What does it cost to align the spins of Ho⁵⁶⁺?

Ho⁵⁶⁺ (sodium-like holmium) has 11 electrons and a fixed nucleus, with H = Σᵢ(−½∇ᵢ² − 67/rᵢ) + W (continuum, nonrelativistic, atomic units), where W sums 1/rᵢⱼ over 55 pairs. Bound the lowest energy E(S) at total spin S = 1/2, 3/2, 5/2, 7/2, 9/2 and 11/2, and compare it with the ground state's, E₀.

Bounds, including those on the percentage cost of full polarization, are rounded outwards (lower ones down, upper ones up). Gaps and percentages come from the printed numbers.

The Hartree–Fock determinant [Ne] 3s ²S gives E₀ ≤ −8600.0. A multiplet of spin S or more has a component with 11/2 + S electrons up and 11/2 − S down, which fill levels separately. Without W, shell n holds n² of each at −2244.5/n²:

S | up, by shell | down, by shell | Σ 1/(2n²) | E(S) ≥
1/2 | 1 + 4 + 1 | 1 + 4 | 37/18 | −9227.4
3/2 | 1 + 4 + 2 | 1 + 3 | 143/72 | −8915.7
5/2 | 1 + 4 + 3 | 1 + 2 | 23/12 | −8604.0
7/2 | 1 + 4 + 4 | 1 + 1 | 133/72 | −8292.2
9/2 | 1 + 4 + 5 | 1 | 16/9 | −7980.5
11/2 | 1 + 4 + 6 | 0 | 4/3 | −5985.4

This already excludes S ≥ 7/2 for the ground state. Smearing the 11 electrons to Gaussians of width s lowers their repulsion, and their difference from a screening charge (charges q shaped like exp(−r²/a²)) has a positive Coulomb energy. Dropping that square gives Onsager's inequality W ≥ Σᵢu(rᵢ) − D, with u(r) = maxₛ[Σq erf(r/√(a² + s²))/r − 1/(√(2π)s)] and D = ΣΣqq′/√(π(a² + a′²)). That leaves independent electrons, whose lowest levels we add up. In −½∇² − 67/r + u with no condition on the spin, (q, a) = (1.7, 0.022), (6, 0.065), (3.2, 0.14) gives D ≤ 653.94 and, per electron, the lower bounds 1s² −2089.44, 2s² −466.34, 2p⁶ −456.01, 3s −196.41, so E₀ ≥ −8044.03 − 653.94 ≥ −8698.0.

Refitting the screening for each S, and taking a determinant of that spin, brackets each excitation energy:

S | determinant | E(S) ≤ | E(S) ≥ | E(S) − E₀
1/2 | [Ne] 3s | −8600.0 | −8698.0 | 0 to 98.0
3/2 | 1s² 2s² 2p⁵ 3s 3p | −8341.7 | −8432.8 | 167.2 to 356.3
5/2 | 1s² 2s² 2p⁴ 3s 3p² | −8080.7 | −8164.2 | 435.8 to 617.3
7/2 | 1s² 2s² 2p³ 3s 3p³ | −7816.9 | −7892.1 | 707.9 to 881.1
9/2 | 1s² 2s 2p³ 3s 3p³ 3d | −7537.8 | −7604.6 | 995.4 to 1160.2
11/2 | 1s 2s 2p³ 3s 3p³ 3d² | −5623.3 | −5666.6 | 2933.4 to 3074.7

Here are the certificates for four of these rows. For S = 1/2, (q, a) = (1.7, 0.022), (6, 0.065), (3.2, 0.14) and D ≤ 653.94 (the unrounded sum of self-energies near 52.4, 221, 29.2 and cross terms near 168, 43.3, 140). For S = 3/2, (q, a) = (1.8, 0.023), (5.7, 0.068), (3.4, 0.17) and D ≤ 594.91 (the unrounded sum of self-energies near 56.2, 191, 27.1 and cross terms near 161, 40.3, 119). For S = 7/2, (q, a) = (1.8, 0.023), (4.3, 0.067), (4.9, 0.19) and D ≤ 510.01 (the unrounded sum of self-energies near 56.2, 110, 50.4 and cross terms near 123, 52.0, 118). For S = 11/2, (q, a) = (1.3, 0.032), (3.6, 0.076), (6.1, 0.19) and D ≤ 398.80 (the unrounded sum of self-energies near 21.1, 68.0, 78.1 and cross terms near 64.0, 46.4, 121). Lower bounds on the filled levels:

subshell | S = 1/2 | S = 3/2 | S = 7/2 | S = 11/2
1s | 1↑ 1↓ −2089.44 | 1↑ 1↓ −2098.57 | 1↑ 1↓ −2112.64 | 1↑ −2143.13
2s | 1↑ 1↓ −466.34 | 1↑ 1↓ −470.89 | 1↑ 1↓ −478.23 | 1↑ −487.53
2p | 3↑ 3↓ −456.01 | 3↑ 2↓ −461.37 | 3↑ −470.08 | 3↑ −481.87
3s | 1↑ −196.41 | 1↑ −197.81 | 1↑ −199.90 | 1↑ −202.41
3p | empty | 1↑ −194.26 | 3↑ −196.72 | 3↑ −199.75
3d | empty | empty | empty | 2↑ −194.91

So E(1/2) ≥ −8044.03 − 653.94 ≥ −8698.0, E(3/2) ≥ −7837.84 − 594.91 ≥ −8432.8, E(7/2) ≥ −7382.04 − 510.01 ≥ −7892.1 and E(11/2) ≥ −5267.75 − 398.80 ≥ −5666.6. As −8432.8 > −8600.0, every ground state of Ho⁵⁶⁺ has S = 1/2. Between neighbouring rows the bounds prove E(1/2) < E(3/2), E(3/2) < E(5/2), E(5/2) < E(7/2), E(7/2) < E(9/2) and E(9/2) < E(11/2).

Each gap, split by evaluating the steps in the determinant, against its exchange energy X (uncertified):

S | gap | smearing loss | dropped square | the rest | X | gap/X
1/2 | 98.0 | 46.2 | 51.2 | 0.6 | 115 | 0.85
3/2 | 91.1 | 43.4 | 47.2 | 0.5 | 109 | 0.84
5/2 | 83.5 | 39.6 | 43.4 | 0.5 | 105 | 0.80
7/2 | 75.2 | 35.1 | 39.7 | 0.4 | 101 | 0.74
9/2 | 66.8 | 31.3 | 35.2 | 0.3 | 101 | 0.66
11/2 | 43.3 | 16.9 | 26.1 | 0.3 | 87.5 | 0.49

From S = 1/2 to 11/2 the antiparallel pairs, which no Fermi hole keeps apart, go from 30 to 0, and the smearing loss from 40% to 19% of X. Full polarization costs between 34.1% and 35.4% of the total binding energy.